A moment bootstrap for the Kondo lattice model on the square lattice at n = 1

Spin-½ electrons move on an infinite two-dimensional lattice. Each site i also has a localized spin ½, labelled i′. The bond vectors, in the lattice basis, are (1,0), (0,1). Each site has four bonds.

  H = −Σ_bonds t T_ij + Σ_sites J_K S_i·S_i′,

with T_ij = Σ_σ (c†_iσ c_jσ + h.c.), q_i = n_i − 1 and S_i the spin at i. Here t = 1 and J_K = 1.5. There is n = 1 electron per site, and e is the ground-state energy per site. Which families of operators raise the lower bound on e most?

Bounds on e are rounded outwards (lower ones down, upper ones up). Gaps and percentages come from the rounded bounds.

For any operators O_a, the matrix ⟨O_a† O_b⟩ is positive semidefinite. The expectation values (moments) of a ground state averaged over the symmetries of H, particle–hole included, obey this. So the least energy of all symmetric moments that do, and that have the given density, is a lower bound, which a sum of squares certifies. Sites are named by position, so 10 is the site at (1,0). The equation of motion
  [c↑(11), H] = −[c↑(01) + c↑(10) + c↑(12) + c↑(21)] + 0.75(S(11′)·σ c(11))↑
suggests which O to try, with σ the Pauli matrices.

Positive density matrices on single bonds, kept throughout, give e ≥ −4.0642. At that optimum the amplitudes g = ⟨c†_i↑ c_j↑⟩ around the unprimed orbital of a site have Σg² = 4 × 0.4904² ≈ 0.962, above Pauli's limit ⟨n↑⟩(1 − ⟨n↑⟩) = 0.500 × 0.500 ≈ 0.250. Operators are taken from windows: those of radius 0 to 2, counted in bonds, around the sites 00 01 10 hold 3, 10 and 21 sites. Taking as O every c_i and c†_i in the largest window gives −2.6512. That optimum has Σg² = 4 × 0.2134² ≈ 0.182. The orbital is empty, spin up, spin down or doubly occupied with probabilities 0.0656, 0.4344, 0.4344 and 0.0656, for which Cauchy–Schwarz allows 0.4344(√0.0656 + √0.0656)² ≈ 0.114, so no state has these moments. Adding b_iσ = (2n_i,−σ − 1)c_iσ and S_i′ c_i gives −1.9947. With windows of radius 0, 1 and 2 this bound is −2.9297, −2.0288 and −1.9947.

Upper bounds come from trial states. Uncorrelated sites, filled at random so as to minimize just the on-site terms, have energy −1.125. A Fermi sea among frozen local spins (hardly any net spin) gives e ≤ −1.7090. Separate strips holding 4/5 of the bonds, in matrix-product states of bond dimension 120, give e ≤ −1.7484. A gap is the distance from a lower bound to −1.7484, relative to the energy −1.125 + 1.7484 = 0.6234 gained over the uncorrelated sites.

Each round now tries every remaining family and keeps the best. One-site operators fill the window of radius 2, and the others that of radius 1, which has 12 bonds. Here a pair i, j is a bond; a triple i, j, k is any three connected sites; l is two bonds from i. Adjoints and all spin components are included, and an index may be primed. A ground state also has ⟨[H, O]⟩ = 0, which is tried for number-conserving O of low degree whose equation needs no new moments. Trials above a size limit were skipped. Each entry is the rise of the rounded lower bound, in percent of the distance 0.2463 from −1.9947 to the upper bound, and 0 stands for anything under 0.05.
family | new moments at first | round 1 | round 2 | round 3
{n_i, n_i², S_i S_i′, S_i, c†_i c_j} | 197 | 0 | 0.1 | 0
{c_i c_i, c_i c_j} | 35 | 0 | 0 | 0
q_i c_j | 56 | 0 | 0.3 | 0.1
S_i c_j | 214 | 3.7 | kept | kept
c†_i c_j c_j | 56 | 0 | 0.2 | 0.1
S_i S_j | 306 | 0 | 0.7 | 0
c†_i c_j c_k | 808 | 0 | 0.9 | not tried
S_i c_l | 420 | 1.2 | 5.0 | kept
S_i S_l | 626 | 0 | 1.1 | 1.4
⟨[H, O]⟩ = 0 | 0 | no equations | 0 | 0.2
Once S_i c_j is in, the gain from S_i c_l grows from 1.2% to 5.0%. Once S_i c_j is in, the gain from S_i S_l grows from 0% to 1.1%.

In the ladder each row adds to those above it. The last columns are some uncertified means at one optimum. Sums and limits use their unrounded values.
added | moments | largest matrix | seconds for this solve alone | lower bound | gap | S_i·S_i′ | T_ij | Σg² | its Cauchy–Schwarz limit
bonds only | 25 | 10 | <0.1 | −4.0642 | 371% | −0.094 | 1.961 | 0.962 | 0.250
c_i | 30 | 21 | <0.1 | −2.6512 | 145% | −0.629 | 0.854 | 0.182 | 0.114
{b_i, S_i′ c_i} | 66 | 63 | <0.1 | −1.9947 | 40% | −0.403 | 0.695 | 0.121 | 0.206
S_i c_j | 280 | 111 | 0.4 | −1.9855 | 38% | −0.384 | 0.705 | 0.124 | 0.216
S_i c_l | 889 | 179 | 2 | −1.9733 | 36% | −0.373 | 0.707 | 0.125 | 0.220
S_i S_l | 1503 | 179 | 6 | −1.9699 | 36% | −0.374 | 0.704 | 0.124 | 0.219
A spin with four neighbours has Σ_j S_i·S_j ≥ −1.5. In the row 'bonds only', the unprimed orbital of a site holds a spin with probability 0.518, which allows −0.777, yet the sum is −1.476. The later rows respect this to 0.01 on that orbital.

From the bound −1.9699 after round 3, leaving out {b_i, S_i′ c_i} costs 0.5417; c_i costs 0.1805; S_i c_j costs 0.0199; S_i c_l costs 0.0128; S_i S_l costs 0.0034.

The gap 0.2215 of the best bound splits among the terms of H by the difference of their uncertified means:
term | coefficient per site | mean in the bound | in the best trial state | part of the gap
S_i·S_i′ | 1.5 | −0.37444 | −0.44313 | −0.1030
T_ij | −2 | 0.70409 | 0.54185 | 0.3245

Result: −1.9699 ≤ e ≤ −1.7484, a gap of 36%. The best mean-field energy found, −1.7090, is too high by 0.0394 to 0.2609.